Critical couplings of the cut and shifted Coulomb potential, from Birman–Schwinger traces

In the continuum in three dimensions, H = −∇² − g v(r) (ħ = 1, mass ½), with v(r) = 1/r − 1 for r < 1 and v = 0 beyond. Bound states with ℓ = 0 appear at couplings g₁ < g₂ < …. Bound the first two from the sums Tₙ = Σⱼ gⱼ⁻ⁿ, then repeat for ℓ = 1 and for ℓ = 2.

Bounds are rounded outwards (lower ones down, upper ones up). Percentages come from the printed numbers.

At zero energy the radial function is f, with f″ + 2f′/r = −g v f and f(0) = 1. It joins 1/r at r = 1 when the Jost function D(g) = f(1) + f′(1) vanishes. In f = Σ(−g)ⁿfₙ, with f₀ = 1, the step from v fₙ to fₙ₊₁ turns r^p into r^(p+2)/((p + 2)(p + 3)). With D = Σ(−g)ⁿdₙ, so that dₙ₊₁ = ∫₀¹ r v fₙ dr:

v f₀ = 1/r − 1
f₁ = r/2 − r²/6
d₁ = 1 − 1/2 = 1/2 = 0.5
v f₁ = 1/2 − 2r/3 + r²/6
f₂ = r²/12 − r³/18 + r⁴/120
d₂ = 1/4 − 2/9 + 1/24 = 5/72 ≈ 0.06944444
v f₂ = r/12 − 5r²/36 + 23r³/360 − r⁴/120
f₃ = r³/144 − r⁴/144 + 23r⁵/10800 − r⁶/5040
d₃ = 1/36 − 5/144 + 23/1800 − 1/720 = 1/225 ≈ 0.004444444
v f₃ = r²/144 − r³/72 + 49r⁴/5400 − 11r⁵/4725 + r⁶/5040
f₄ = r⁴/2880 − r⁵/2160 + 7r⁶/32400 − 11r⁷/264600 + r⁸/362880
d₄ = 1/576 − 1/360 + 49/32400 − 11/33075 + 1/40320 = 2069/12700800 ≈ 0.0001629031
d₅ = 883/228614400, d₆ ≈ 6.404391×10⁻⁸

Decimals are shown rounded, and later steps use unrounded values. D is the determinant Π(1 − g/gⱼ) of a positive kernel, so T₁ = d₁, T₂ = d₁T₁ − 2d₂, and so on by Newton's identities:

T₂ = 1/4 − 5/36 = 1/9 ≈ 0.11111111
T₃ = 1/18 − 5/144 + 1/75 = 41/1200 ≈ 0.034166667
T₄ = 41/2400 − 5/648 + 1/450 − 2069/3175200 = 3473/317520 ≈ 0.010937894
T₅ ≈ 0.0035279492, T₆ ≈ 0.0011396971

Positivity means Tₙ^(−1/n) < g₁ < Tₙ₋₁/Tₙ. By Bonferroni's inequalities, the first zero of D cut off at order n is a lower bound for odd n and an upper one for even n. A validated node count gives 3.0941689 < g₁ < 3.0941690, and brackets give each printed bound's relative error, from the middle of that interval.

n | Tₙ^(−1/n) | Tₙ₋₁/Tₙ | zero at order n
1 | 2.00 (35%) | none | 2.00 (35%)
2 | 3.000 (3.0%) | 4.50 (45%) | none
3 | 3.081 (0.43%) | 3.26 (5.4%) | 3.024 (2.3%)
4 | 3.0921 (0.067%) | 3.124 (0.96%) | 3.1001 (0.19%)
5 | 3.09382 (0.011%) | 3.1004 (0.20%) | 3.09386 (0.010%)
6 | 3.094105 (0.0021%) | 3.0956 (0.046%) | 3.094181 (0.00039%)

Four traces also define a 2×2 Ritz problem, (T₁ − gT₂)(T₃ − gT₄) = (T₂ − gT₃)², or g² − (9559800/274111)g + 98.78261 = 0. Its roots G₁ ≈ 3.1097 and G₂ ≈ 31.766 give g₁ ≤ 3.110, 1.9 times closer than T₃/T₄, and g₂ ≤ 31.8. Taking G₂⁻⁴ ≈ 9.82×10⁻⁷ out of T₄ raises that trace's bound from 3.092192 to g₁ ≥ 3.092262, which removes 3.5% of its error. Taking G₁⁻² ≈ 0.10341 out of T₂ gives g₂ ≥ 11.3, which is 19% below the node count's g₂ ≈ 13.881.

For ℓ = 1, the divisor is (p + 2)(p + 5) and D = f(1) + f′(1)/3:
v f₀ = 1/r − 1
f₁ = r/4 − r²/10
d₁ = 1/3 − 1/6 = 1/6 ≈ 0.1666667
v f₁ = 1/4 − 7r/20 + r²/10
f₂ = r²/40 − 7r³/360 + r⁴/280
d₂ = 1/24 − 7/180 + 1/120 = 1/90 ≈ 0.01111111
v f₂ = r/40 − 2r²/45 + 29r³/1260 − r⁴/280
f₃ = r³/720 − r⁴/630 + 29r⁵/50400 − r⁶/15120
d₃ = 1/360 − 1/270 + 29/18900 − 1/5040 = 31/75600 ≈ 0.0004100529
v f₃ = r²/720 − r³/336 + 109r⁴/50400 − 97r⁵/151200 + r⁶/15120
f₄ = r⁴/20160 − r⁵/13440 + 109r⁶/2721600 − 97r⁷/10584000 + r⁸/1330560
d₄ = 1/8640 − 1/5040 + 109/907200 − 97/3175200 + 1/362880 = 41/4233600 ≈ 9.684429×10⁻⁶
T₂ = 1/36 − 1/45 = 1/180 ≈ 0.005555556
T₃ = 1/1080 − 1/540 + 31/25200 = 23/75600 ≈ 0.0003042328
T₄ = 23/453600 − 1/16200 + 31/453600 − 41/1058400 = 59/3175200 ≈ 0.00001858151
Then g² − (8040/61)g + 113400/61 = 0, so 15.23 ≤ g₁ ≤ 16.07 and, from T₃, 25.1 ≤ g₂ ≤ 115.8.

For ℓ = 2, the divisor is (p + 2)(p + 7) and D = f(1) + f′(1)/5:
v f₀ = 1/r − 1
f₁ = r/6 − r²/14
d₁ = 1/5 − 1/10 = 1/10 = 0.1
v f₁ = 1/6 − 5r/21 + r²/14
f₂ = r²/84 − 5r³/504 + r⁴/504
d₂ = 1/60 − 1/63 + 1/280 = 11/2520 ≈ 0.004365079
v f₂ = r/84 − 11r²/504 + r³/84 − r⁴/504
f₃ = r³/2016 − 11r⁴/18144 + r⁵/4200 − r⁶/33264
d₃ = 1/1260 − 11/10080 + 1/2100 − 1/15120 = 17/151200 ≈ 0.0001124339
v f₃ = r²/2016 − 5r³/4536 + 383r⁴/453600 − 223r⁵/831600 + r⁶/33264
f₄ = r⁴/72576 − r⁵/45360 + 383r⁶/29937600 − 223r⁷/69854400 + r⁸/3459456
d₄ = 1/40320 − 1/22680 + 383/13608000 − 223/29106000 + 1/1330560 = 1019/523908000 ≈ 1.944998×10⁻⁶
T₂ = 1/100 − 11/1260 = 2/1575 ≈ 0.001269841
T₃ = 1/7875 − 11/25200 + 17/50400 = 1/36000 ≈ 0.00002777778
T₄ = 1/360000 − 11/1984500 + 17/1512000 − 1019/130977000 = 1829/2619540000 ≈ 6.982142×10⁻⁷
Then g² − (912240/3037)g + 30769200/3037 = 0, so 34.5 ≤ g₁ ≤ 38.8 and, from T₃, 45.5 ≤ g₂ ≤ 262.

In these two cases node counts give g₁ ≈ 15.396 and 35.628, and g₂ ≈ 34.573 and 63.061, so g₂/g₁ goes from 4.49 to 2.25 and 1.77. Bargmann's 1/T₁ now falls short of g₁ by 61% and 72%, and T₂^(−1/2) by 13% and 21%. Since 31.8 < 34.5, the second ℓ = 0 level binds before the first ℓ = 2 level.